The mixture A₄B₂ in a three-dimensional trap, with Gaussian forces

Four bosons A of mass 1 and two bosons B of mass 1 move in ℝ³, each with p²/2m + ½mx² (ħ = ω = 1). A pair at distance r has V = −4 exp(−r²) for AA, V = −8 exp(−r²) for AB and V = 0 for BB. E is the ground-state energy.

Bounds, including those on the pairs' levels, are rounded outwards (lower ones down, upper ones up); a tiny safety margin can shift even round values. The gap and percentages come from the printed numbers.

The total mass is 4 + 2 = 6. Post's identity makes H − 3/2 a sum of pair terms ½wp² + ½kr² + V, with k = mm′/6 and w = (m + m′)²/(6mm′). Bazley's projection certifies their levels.
pair | number | k | w | √(wk) | first order | level ≥
AA | 6 | 1/6 | 2/3 | 0.3333 | 0.5000 − 0.7698 | −1.1461
AB | 8 | 1/6 | 2/3 | 0.3333 | 0.5000 − 1.5396 | −3.7214
BB | 1 | 1/6 | 2/3 | 0.3333 | 0.5000 + 0 | 0.4999
So E ≥ 1.5 − 6 × 1.1461 − 8 × 3.7214 + 0.4999 = −34.6479.

The internal kinetic energy of A₄ and B₂ can be reshared, since any normalized mix of pᵢ − P/N, pⱼ − P′/N′ and two species' relative momentum is conjugate to r, with P and P′ their total momenta. A share s from N bosons of total mass M gives like pairs w = 4s/M, and n unlike pairs √w = Σ√(s(N − 1)²/Mn) + √((M + M′)²/6MM′n). A gives 0.493 (was 2/3) to AA and 0.507 (was 1/3) to AB; B gives 0.989 (was 2/3) to AB and 0.011 (was 1/3) to BB (0.40 s to optimize).
pair | w, rounded down | √(wk) | first order | level ≥
AA | 0.493 × 1 ≥ 0.49300 | 0.28665 | 0.4300 − 0.8917 | −1.4646
AB | [√(0.507 × 9/32) + √(0.989 × 1/16) + √(3/32)]² ≥ 0.86941 | 0.38066 | 0.5710 − 1.3443 | −3.2242
BB | 0.011 × 2 ≥ 0.022000 | 0.06055 | 0.0908 + 0 | 0.0908
Now E ≥ 1.5 − 6 × 1.4646 − 8 × 3.2242 + 0.0908 = −32.9904.

From above take exp(−½Σar²), with a = 0.829 for AA, 1.16 for AB and 0.534 for BB. A pair has ⟨r²⟩ = (3/2)R and ⟨exp(−r²)⟩ = (1 + R)^(−3/2), where R is its resistance in a network of conductances a. Modes within A have stiffness 4 × 0.829 + 2 × 1.16 = 5.636 and within B have stiffness 4 × 1.16 + 2 × 0.534 = 5.708. Energies are rounded up.
pair | R | (3/4)a(1/m + 1/m′) | (3/4)kR | ⟨V⟩ | all such pairs
AA | 2/5.636 ≈ 0.354862 | 1.2435 | 0.0444 | −2.5363 | −7.4904
AB | (3/4)/5.636 + (1/2)/5.708 + 1/9.280 ≈ 0.32843 | 1.7400 | 0.0411 | −5.2249 | −27.5504
BB | 2/5.708 ≈ 0.3504 | 0.8010 | 0.0438 | 0 | 0.8448
With the centre of mass, E ≤ −32.6960.

So −32.9904 ≤ E ≤ −32.6960. The gap 0.2944 is 0.52% of the trial state's Σ|⟨V⟩| = 57.0, and resharing closed 85% of Post's. Gaussians of the unrounded widths overshoot the reshared levels by totals of 0.0879 for AA, 0.2063 for AB and 0.0001 for BB, leaving 0.0001 for the trial state's extra kinetic energy and rounding. Without the trap this state has internal energy −34.835 or less, so some of the atoms bind by themselves.

Changing only AB gives:
V for AB | A's share to AB | Post | reshared | upper
8 exp(−r²) | 0.027 | 2.543 | 4.131 | 7.931
−4 exp(−r²) | 0.323 | −14.046 | −13.511 | −13.167
−16 exp(−r²) | 0.679 | −82.440 | −77.792 | −77.568